Weighted clusters for the spin-1/2 Heisenberg model on the trellis lattice, J = (−0.2, −1, 0.2)

Spins 1/2 sit on the infinite trellis lattice (3³.4²). Its 2D cell has two sites (A1, A2), and A1(1,0) is A1 shifted by (1,0) cells. Each cell's five bonds form three symmetry classes:
class 1, J₁ = −0.2: A1–A1(1,0), A2–A2(1,0) (making chains)
class 2, J₂ = −1: A1–A2, A1–A2(1,0) (making chains)
class 3, J₃ = 0.2: A1–A2(0,1) (making dimers)
H = Σ J Sᵢ·Sⱼ counts each bond once, with ħ = 1. Bound the ground-state energy per site, e.

Bounds are rounded outwards (lower ones down, upper ones up). Gaps and percentages come from the printed numbers.

Let c₁, c₂, c₃ be the means of ⟨S·S⟩ over each class. Then e = −0.2 c₁ − c₂ + 0.1 c₃. Adding angular momenta shows −c₁ ≥ −1/4 on a bond, −c₂ ≥ −1/4 on a bond and c₃ ≥ −3/4 on a bond. Multiplying by 0.2, 1 and 0.1 and summing gives e ≥ −0.3750.

Any state bounds e from above. These repeat a unit along the given cell vectors, perhaps with commuting or disjoint gates on top, so that interval arithmetic can evaluate them on the infinite lattice.
optimized unit | repeated by | e ≤
four unentangled spins | (1,0) (1,−2) | −0.325 + 10⁻⁶
four spins with 10 commuting gates exp(−iθSᶻSᶻ), one a bond, in local axes | (1,0) (1,−2) | −0.3270
one 16-site cluster | (4,0) (2,−2) | −0.3265
one 16-site cluster joined by four 4-site gates | (4,0) (2,−2) | −0.3277

For Anderson's cluster bound, spread one cell's total couplings, −0.4 for c₁, −2 for c₂ and 0.2 for c₃, over the matching terms in a cluster, to make an operator W. Averaged over its symmetry copies, ⟨W⟩ = 2e in the ground state, so e ≥ λ/2 for its lowest eigenvalue λ. The weights can be tuned, and other terms added with weights that cancel over equivalent places, since neither changes that average. These are six of 50 clusters tried with tuned weights, each the best trade-off of bound and simplicity in its size range, except IV, picked as a weaker contrast:
I, A1 with its five neighbours: A1, A2(0,1), A2, A2(1,0), A1(1,0), A1(−1,0)
II, a class-2 bond with its six neighbours: A1, A2, A1(−1,0), A2(1,0), A1(1,0), A2(−1,0), A1(0,−1), A2(0,1)
III, A1 with its five neighbours and four further sites: A1, A2(0,1), A2, A2(1,0), A1(1,0), A1(−1,0), A2(−1,0), A2(2,0), A1(0,−1), A1(1,−1)
IV, a class-3 bond with its eight neighbours: A1, A2(0,1), A1(1,0), A1(−1,0), A2(1,1), A2(−1,1), A2, A1(0,1), A2(1,0), A1(−1,1)
V, A1 with its five neighbours and seven further sites: A1, A2(0,1), A2, A2(1,0), A1(0,−1), A1(1,−1), A2(1,−1), A1(1,0), A1(−1,0), A2(1,1), A2(−1,1), A1(0,1), A1(−1,1)
VI, a class-3 bond with its eight neighbours and six further sites: A1, A2(0,1), A2, A1(0,1), A2(1,0), A1(−1,1), A1(0,−1), A1(1,−1), A2(0,2), A2(−1,2), A2(1,−1), A1(−1,2), A1(1,0), A1(−1,0), A2(1,1), A2(−1,1)

The table has certified lower bounds on e, with the number of free weights in brackets. The gap is from a row's best bound to the best trial state's energy, relative to that energy's magnitude, 0.3277.
cluster | sites | bonds by class | equal weights | tuned weights | added pair terms | added four-site terms | gap | seconds
I | 6 | 3+4+1 | −0.3411 | −0.3380 (2) | none free | none free | 3.1% | <0.1
II | 8 | 4+5+2 | −0.3381 | −0.3363 (3) | −0.3360 (6) | −0.3360 (26) | 2.5% | 0.3
III | 10 | 6+6+3 | −0.3362 | −0.3349 (6) | −0.3348 (13) | −0.3348 (109) | 2.2% | 2
IV | 10 | 6+8+3 | −0.3396 | −0.3375 (3) | −0.3373 (4) | −0.3373 (14) | 2.9% | 0.4
V | 13 | 7+10+5 | −0.3345 | −0.3336 (10) | −0.3334 (27) | not run | 1.7% | 4
VI | 16 | 8+12+7 | −0.3344 | −0.3335 (6) | −0.3334 (17) | not run | 1.7% | 23
On V, tuned weights close 13% of the gap from −0.3345 and added pair terms 2.9%. The 8 sites of II beat the 10 of IV by 0.0013.

Number the sites of V from 1 to 13. Each row's terms share its weight evenly.
for | terms | equal weight | mean in a ground state of that W | tuned weight
c₁ | 1–8, 1–9 | −4/35 | 0.245 | −0.018
c₁ | 2–10, 2–11 | −4/35 | 0.245 | −0.42
c₁ | 3–4 | −2/35 | 0.246 | 0.092
c₁ | 5–6 | −2/35 | 0.246 | −0.183
c₁ | 12–13 | −2/35 | 0.249 | 0.129
c₂ | 1–3, 1–4 | −0.4 | 0.248 | −0.983
c₂ | 2–12, 2–13 | −0.4 | 0.249 | −0.554
c₂ | 3–9, 4–8 | −0.4 | 0.246 | −0.293
c₂ | 5–7, 6–7 | −0.4 | 0.249 | −0.185
c₂ | 10–12, 11–13 | −0.4 | 0.248 | 0.015
c₃ | 1–2 | 0.04 | −0.346 | 0.097
c₃ | 3–5, 4–6 | 0.08 | −0.371 | 0.074
c₃ | 8–10, 9–11 | 0.08 | −0.394 | 0.029
Equal weights let c₃ be −0.394 on 8–10 but −0.346 on the equivalent 1–2. Tuning gives these two terms the weights 0.015 and 0.097, and both means become −0.357 in a mixture of the tuned W's lowest states. For total Sᶻ = 1/2, 3/2, 5/2, 7/2, 9/2, W's lowest levels are −0.6670, −0.6670, −0.6549, −0.6376, −0.6147, and no other sector goes below the least of them. With these rounded weights, interval Cholesky factorization proves W ≥ −0.6671, so e ≥ −0.3336.

The best lower bound is the table's entry for V with added pair terms, whose certificate isn't printed. So −0.3334 ≤ e ≤ −0.3277, which is 0.0027 to 0.0084 below the unentangled state's −0.325. Quantum Monte Carlo on 960 sites at temperature 1/40 gives an uncertified −0.3285 ± 0.0001, 86% of the way from the lower bound to the upper.
uncertified mean | optimum of cluster V | best trial state | difference × coefficient in e
c₁ | 0.2480 | 0.2472 | 0.0002
c₂ | 0.2483 | 0.2481 | 0.0002
c₃ | −0.3550 | −0.3022 | 0.0053
The last column adds up to 0.0057, which is cluster V's gap.

Retuning cluster V, without added terms, at other values of J₁ gives these bounds, beside its uncertified means:
J₁ | e ≥ | c₁ | c₂ | c₃
−0.8 | −0.4828 | 0.25 | 0.25 | −0.34
−0.6 | −0.4330 | 0.25 | 0.25 | −0.35
−0.4 | −0.3832 | 0.25 | 0.25 | −0.35
0 | −0.2842 | 0.24 | 0.25 | −0.37
0.2 | −0.2365 | 0.22 | 0.24 | −0.41
0.6 | −0.3369 | −0.44 | 0.05 | −0.25
Used as a trial state at another J₁, the original ground state has energy e + (c₁)(J₁ + 0.2), which can't be below that row's bound. Since e ≤ −0.3277, J₁ = 0.2 gives c₁ ≥ (−0.2365 + 0.3277)/0.4 ≥ 0.228.